The saturation field of the spin-1 XX chain with single-ion anisotropy and biquadratic exchange

Each site n ∈ ℤ has a spin Sₙ of length 1 (ħ = 1), and

H = H₀ − h Sᶻ_total, with H₀ = Σₙ [SˣₙSˣₙ₊₁ + SʸₙSʸₙ₊₁ + 2 (Sᶻₙ)² − (Sₙ·Sₙ₊₁)²].

Bracket h_sat, the least h at which the polarized state is a ground state.

Bounds and percentage ranges are rounded outwards (lower ends down, upper ends up). Excesses come from the printed numbers.

The polarized state has ⟨H₀⟩ = 2 × 1 − 1 = 1 per site. A magnon (one spin lowered by a step) of momentum k costs h + T(k), with T(k) = −2 + 2 cos k.

With u = cos k, h + T = h + 2u − 2. This is h at k = 0 and h − 4 at k = π. Over all k, the largest root in h occurs at k = π. Below it a magnon lowers the energy, so h_sat ≥ h₁ = 4, where h + T = 2(u + 1).

N magnons that change H₀ by E prove h_sat ≥ −E/N. A site named twice is lowered twice. On Bloch sums of the magnon pairs S₁S₁, S₁S₂, S₁S₃ and S₁S₄ with momentum 0, H₀ changes by [[−4, 4, 0, 0], [4, −5, 2, 0], [0, 2, −4, 2], [0, 0, 2, −4]], with lowest level at most −9.0807, so h_sat ≥ 4.5403, above h₁. Each row below limits the span from the first magnon to the last, in sites, which cramps the larger N.

N | greatest span | states | momentum | mean span | h_sat ≥ | above h₁?
2 | 48 | 49 | 0 | 0.9 | 4.5513 | yes
3 | 24 | 324 | π | 3.8 | 4.4322 | yes
4 | 12 | 430 | 0 | 6.5 | 4.5276 | yes
5 | 8 | 378 | π | 5.9 | 4.4323 | yes
6 | 6 | 216 | 0 | 5.4 | 4.1444 | yes

The two magnons favour S₁S₂ (52%), S₁S₁ (32%) and S₁S₃ (12%), with the rest spread over other configurations.

From above, H is the sum of the translates of

K = Sˣ₁Sˣ₂ + Sʸ₁Sʸ₂ + (Sᶻ₁)² + (Sᶻ₂)² − (S₁·S₂)² − h[(1/2) (Sᶻ₁ + Sᶻ₂)],

whose polarized state lies below all its states with 1, 2, 3 and 4 magnons beyond h ≈ 4.000, 5.3723, 1.333 and 0.000, so h_sat ≤ 5.373. Longer runs of sites, and added terms that cancel between translates, give these upper bounds:

cluster | equal shares | best terms added | excess over 4.5513 | time
S₁S₂ | 5.373 | 5.373 | 18% | 0.03 s
S₁S₂S₃ | 5.303 | 4.88601 | 7.4% | 0.06 s
S₁…S₄ | 5.194 | 4.713 | 3.6% | 0.06 s
S₁…S₅ | 5.101 | 4.633 | 1.8% | 0.3 s

So 4.5513 ≤ h_sat ≤ 4.633, which exceeds h₁ by 13.7 to 15.9%. The lower bound comes from the row with N = 2 and greatest span 48, and the upper from the row S₁…S₅, by separate certificates that are not printed.

With coupling g on (Sₙ·Sₙ₊₁)², and 2, 3 and 4 magnons kept within spans of only 32, 16 and 10 sites, which can understate or hide their binding:

g | h₁ | reached at | from 2 to 4 magnons | best upper bound on S₁…S₅
−0.25 | 4 | k = π | not needed | 4.0001
−0.5 | 4 | k = π | not needed | 4.0001
−1.5 | 4 | k = π | 5.5304 (N = 2) | 5.5705
−2 | 4 | k = π | 6.6381 (N = 2) | 6.6586
−3 | 4 | k = π | 8.9925 (N = 2) | 9.0001